An infinite Lieb-lattice sheet of F, with a cell of 5.3 bohr and model ions

The sheet has two perpendicular axes of 5.3 bohr, and each cell holds F at (0, 0, 0), (1/2, 0, 0), (0, 1/2, 0), given as two fractions of those axes and a height z in bohr. The atoms are clamped model ions, with Z = 7, r_c = 0.49 for F. They repel as point charges, and attract an electron by −Z[erf(2r/r_c + 2) + erf(2r/r_c − 2)]/2r. Electrons, N = 21 per cell, move in all of three-dimensional space with kinetic energy p²/2 and repulsion 1/r (atomic units). Bound the ground-state energy per cell, e, in the limit of large periodic supercells. Then do the same for a second geometry (puckered sheet), with N = 28. That sheet has two perpendicular axes of 4 and 5.5 bohr, and each cell holds F at ±(0, 0.09, 1.25), ±(1/2, 0.41, 1.25), given as two fractions of those axes and a height z in bohr.

Bounds are rounded outwards (lower ones down, upper ones up). Gaps, percentages and bounds on energy differences come from the printed numbers.

From below. Replace the repulsion by erf(r/s)/r with s = 0.89, which is smaller and has a positive Fourier transform. Its energy then lies above its tangent at any reference charge (Onsager). Neutralize each ion by Gaussian clouds ∝ exp(−r²/w²), with the charges 5.6 (w = 1.1) + 1.4 (w = 2.3). The electrons become independent, and a cloud of charge q adds q erf(r/√(w² + s²))/r to its ion's potential, which makes it short-ranged:

r | 0.3 | 0.5 | 1 | 2
F | 1.9 | −2.4 | −2.6 | −0.30

The constants per cell are −N/(s√π) = −13.31 for the electrons' self-energy, −40.43 for the clouds', and 7.85 from the leftover repulsions Σqq′ erfc(d/√(w² + w′² + s²))/d between sites at distance d. They come from these pairs, at unrounded d:

pair | d | number per cell | energy
F–F | 2.650 | 4 | 6.43
F–F | 3.748 | 4 | 1.18
F–F | 5.300 | 6 | 0.16
F–F | 5.926 | 8 | 0.07
others | – | – | 0.006

Neumann walls can only lower the levels, so cut space at a centred slab of thickness 8. Outside it the potential exceeds −0.025, so nothing there lies below the Fermi level, −0.0691. Each screened ion's potential is negative from the walls on, so adding its mirror images lowers the potential inside and makes it periodic. Those bands are certified with 3681 cosine and plane waves, where a Schur complement for the others costs 0.0087, and on 36 k-points, where concavity in k costs 0.20. With both allowances they sum to at least −17.02, and the occupied ones, with all but the farthest waves' part of that complement, are:

band | parity | near k = 0 | sampled range | electrons | energy
1 | even in z | −1.996 | −1.996 to −1.869 | 2 | −3.881
2 | even in z | −1.532 | −1.654 to −1.532 | 2 | −3.238
3 | even in z | −1.312 | −1.631 to −1.312 | 2 | −2.901
4 | even in z | −1.004 | −1.004 to −0.658 | 2 | −1.763
5 | even in z | −0.979 | −0.979 to −0.525 | 2 | −1.353
6 | odd in z | −0.678 | −0.678 to −0.529 | 2 | −1.226
7 | even in z | −0.307 | −0.515 to −0.307 | 2 | −0.862
8 | odd in z | −0.241 | −0.381 to −0.241 | 2 | −0.673
9 | odd in z | −0.074 | −0.340 to −0.074 | 2 | −0.349
10 | even in z | −0.238 | −0.300 to −0.167 | 2 | −0.467
11 | even in z | −0.031 | −0.117 to 0.050 | 1 | −0.099
The energies total −16.812. Concavity, the farthest waves and rounding take off another 0.208.

From above. Take Bloch orbitals that vanish on the walls (3460 waves, periodic parts frozen around each of 9 k-points). Confining the electric field to the slab can only raise its energy (Thomson), which bounds the electrostatics by an Ewald sum over mirror images, whose cores only repel. The freezing damps exchange at separation r by no more than a factor 1 − (r/8.7)², and what lies beyond is negative and dropped.

trial state | kinetic | ions and Hartree ≤ | exchange ≤ | e ≤ | time
unpolarized | 28.80 | −70.30 | −10.32 | −51.8 | 11 s

The lower bound depends on the clouds as follows, each with its own s. The sums list the three constants in the order above, and gaps are relative to the trial state's exchange energy.

clouds | s | constants + bands | e ≥ | gap to −51.8, over 10.32 | time
points (w = 0) | 1.5 | −7.90 − 55.29 + 0.94 − 11.17 | −73.5 | 210% | 5 s
7 (w = 1.3) | 0.92 | −12.88 − 40.34 + 5.59 − 15.39 | −63.1 | 109% | 5 s
5.6 (w = 1.1) + 1.4 (w = 2.3) | 0.89 | −13.31 − 40.43 + 7.85 − 17.02 | −63.0 | 109% | 5 s

At fixed clouds, s trades two losses, measured here in the best trial state: the dropped repulsion erfc(r/s)/r, mirror images included, and the energy of the density's fluctuations about its mean.

s | dropped repulsion | fluctuations | constants + bands | e ≥
0.4 | 0.902 | 20.1 | −29.62 − 44.34 + 6.24 − 7.89 | −75.7
0.62 | 2.25 | 10.4 | −19.11 − 42.81 + 6.78 − 10.70 | −65.9
0.89 | 4.81 | 5.64 | −13.31 − 40.43 + 7.85 − 17.02 | −63.0
1.1 | 7.44 | 3.85 | −10.77 − 38.38 + 9.01 − 23.89 | −64.1
1.3 | 10.4 | 2.82 | −9.11 − 36.40 + 10.41 − 31.24 | −66.4

The walls can also be moved in. The spreads are the electrons' uncertified rms z.

slab | potential outside ≥ | e ≥ (Neumann) | spread | e ≤ (Dirichlet) | spread
5 | −0.35 | −64.3 | some at the floor | −51.2 | 0.804
6 | −0.14 | −63.2 | some at the floor | −51.6 | 0.845
8 | −0.025 | −63.0 | 0.847 | −51.8 | 0.875

So −63.0 ≤ e ≤ −51.8, a gap of 0.533 per electron. Per cell it is 109% of the trial exchange energy and 22% of the upper bound's size. Narrowing the slab to 5 costs 1.3 below and 0.6 above, and there the proved floor outside, which is not sharp, limits the Fermi level. At s = 0.89 the two losses make up 42.9% and 50.4% of the gap, and the band sum's allowances 1.9%, which leaves 4.8% for the rest.

The second sheet. With s = 0.88 and the clouds 5 (w = 1) + 2 (w = 2.1), the pair terms include 6.13 from 4 F–F at 2.664, 2.95 from 2 F–F at 2.689, 0.75 from 4 F–F at 4.000, 1.05 from 8 F–F at 4.220 and 0.51 from 4 F–F at 4.241. In a slab of 10, the floor outside is −0.024 and the bands fill to that floor:

band | near k = 0 | sampled range | electrons | energy
1 | −2.010 | −2.010 to −1.797 | 2 | −3.823
2 | −1.802 | −1.895 to −1.709 | 2 | −3.587
3 | −1.536 | −1.628 to −1.441 | 2 | −3.081
4 | −1.200 | −1.528 to −1.200 | 2 | −2.748
5 | −0.864 | −0.915 to −0.714 | 2 | −1.716
6 | −0.750 | −0.874 to −0.708 | 2 | −1.611
7 | −0.715 | −0.801 to −0.628 | 2 | −1.396
8 | −0.563 | −0.756 to −0.563 | 2 | −1.265
9 | −0.445 | −0.552 to −0.445 | 2 | −0.985
10 | −0.367 | −0.504 to −0.367 | 2 | −0.872
11 | −0.252 | −0.290 to −0.149 | 2 | −0.446
12 | −0.217 | −0.244 to −0.069 | 2 | −0.354
13 | −0.196 | −0.196 to −0.007 | 1.83 | −0.165
14 | −0.072 | −0.072 to 0.045 | 1.33 | −0.067
The floor takes the other 0.84 of the 28 electrons, with energy −0.020. The energies total −22.136. Concavity, the farthest waves and rounding take off another 0.274.

trial state | kinetic | ions and Hartree ≤ | exchange ≤ | e ≤ | time
unpolarized | 37.80 | −92.74 | −13.44 | −68.3 | 20 s

clouds | s | constants + bands | e ≥ | gap to −68.3, over 13.44 | time
points (w = 0) | 1.6 | −9.87 − 69.11 + 2.05 − 21.49 | −98.5 | 225% | 16 s
7 (w = 1.3) | 0.91 | −17.36 − 53.91 + 8.03 − 20.63 | −83.9 | 116% | 15 s
5 (w = 1) + 2 (w = 2.1) | 0.88 | −17.95 − 54.94 + 11.75 − 22.41 | −83.6 | 114% | 14 s

s | dropped repulsion | fluctuations | constants + bands | e ≥
0.4 | 1.17 | 27.0 | −39.49 − 60.52 + 9.33 − 10.27 | −101.0
0.62 | 2.95 | 14.1 | −25.48 − 58.26 + 10.17 − 14.33 | −87.9
0.88 | 6.22 | 7.89 | −17.95 − 54.94 + 11.75 − 22.41 | −83.6
1.1 | 9.96 | 5.33 | −14.36 − 51.88 + 13.65 − 32.59 | −85.2
1.3 | 14.1 | 3.94 | −12.15 − 49.09 + 15.91 − 43.25 | −88.6

slab | potential outside ≥ | e ≥ (Neumann) | spread | e ≤ (Dirichlet) | spread
7 | −0.40 | −86.1 | some at the floor | −67.5 | 1.47
8 | −0.16 | −84.1 | some at the floor | −68.1 | 1.51
10 | −0.024 | −83.6 | some at the floor | −68.3 | 1.57

So −83.6 ≤ e ≤ −68.3, a gap of 0.546 per electron. Per atom (3 in the first cell and 4 in the second), the second energy minus the first lies between −3.7 and 4.0, though the upper bounds alone differ by 0.2.